The transverse-field Ising model on a 7-site fragment of the triangular lattice, at Γ = 0.5

With Pauli matrices on 7 sites, H = C − Γ Σ Xᵢ and C = Σ J ZᵢZⱼ over 9 bonds:
J = 1 on 1–2, 2–3, 2–4, 3–4, 3–5, 4–5, 5–6, 5–7, 6–7
Bound the lowest energy E₀.

Bounds are rounded outwards (lower ones down, upper ones up), and the values g(b) are rounded down before they are summed. Errors come from the printed bounds.

C is least, −5, in 6 configurations, such as {2,5} down, which frustrates 3–4, 6–7. So −5 − 7×0.5 = −8.5 ≤ E₀ ≤ −5. Give each site half of its bonds' energy, of size at most ½Σ|J|. Xᵢ anticommutes with that, so E₀ ≥ −√(0.5² + 0.5²) − 2×√(0.5² + 1²) − 3×√(0.5² + 1.5²) − √(0.5² + 2²) ≥ −9.749. That ignores frustration. Sharing out only 0.25C, and bounding the rest by C's minimum, E₀ ≥ −0.75×5 − √(0.5² + 0.125²) − 2×√(0.5² + 0.25²) − 3×√(0.5² + 0.375²) − √(0.5² + 0.5²) ≥ −7.966.

No off-diagonal element is positive, so E₀ ≥ min Hψ/ψ over configurations, for any ψ > 0 (Barta). Take ψ = r^(C/2) with r = 0.58. If flipping site i raises C by 2bᵢ, then Hψ/ψ = Σ g(bᵢ) with g(b) = −b/2 − 0.5×0.58ᵇ, which is at least −2.057 at b = 4, −1.598 at 3, −1.169 at 2, −0.79 at 1, −0.5 at 0, −0.363 at −1, −0.487 at −2, −1.063 at −3, −2.419 at −4. The worst configuration at each value of C:
C | configurations | down spins of the worst | Hψ/ψ
−5 | 6 | {2,5} | g(4) + g(3) + 3g(1) + 2g(0) ≥ −7.025
−3 | 30 | {1,2,5} | g(4) + 3g(1) + 2g(0) + g(−1) ≥ −5.79
−1 | 38 | {1,3,4} | g(3) + 3g(1) + g(0) + 2g(−2) ≥ −5.442
1 | 22 | {5} | g(4) + 2g(0) + 3g(−1) + g(−3) ≥ −5.209
3 | 18 | {2} | g(3) + g(1) + 2g(−1) + 2g(−2) + g(−4) ≥ −6.507
5 | 10 | {6} | g(2) + g(0) + g(−1) + g(−2) + 3g(−3) ≥ −5.708
7 | 2 | {1} | g(1) + g(−1) + 2g(−2) + 2g(−3) + g(−4) ≥ −6.672
9 | 2 | {} | g(−1) + 2g(−2) + 3g(−3) + g(−4) ≥ −6.945
So Barta's bound is E₀ ≥ −7.025.

The eigenvector certifies −6.24078 ≤ E₀ ≤ −6.24077. It has mean X ≈ 0.52, and weight ≈ 0.79 on the 6 minima of C. Optimized Barta and Rayleigh bounds, with sizes counted after symmetry, and errors from that upper end relative to the 1.24077 that it gains below −5:
  log ψ ∝ C (1 parameter): −7.022 (63%) and −6.024 (17%)
  a weight per bond (6 parameters): −6.496 (21%) and −6.142 (8.0%)
  + ZᵢZⱼ at distance 2 (9 parameters): −6.375 (11%) and −6.216 (2.0%)
  + all ZᵢZⱼ (12 parameters): −6.343 (8.2%) and −6.228 (1.0%)
  + any function of each bᵢ (16 parameters): −6.266 (2.0%) and −6.2367 (0.33%)
Minimizing ⟨H⟩ subject only to ⟨O†O⟩ ≥ 0 needs no enumeration. It gives −6.529 (23%; 41 moments) with O spanned by 1 and single Paulis, −6.463 (18%; 74 moments) with bond ZZ too and −6.2431 (0.19%; 309 moments) with all bond strings.

The two simple lower bounds at other fields, each retuned, with wC shared out among the sites and the rest bounded by C's minimum:
Γ | w | anticommutation ≥ | r | Barta ≥ | E₀ ≤
0.25 | 0.1 | −6.49 | 0.48 | −5.91 | −5.48
1 | 0.5 | −10.94 | 0.697 | −9.67 | −8.62
3 | 1 | −23.04 | 0.86 | −22.29 | −21.64
10 | 1 | −70.65 | 0.9524 | −70.44 | −70.21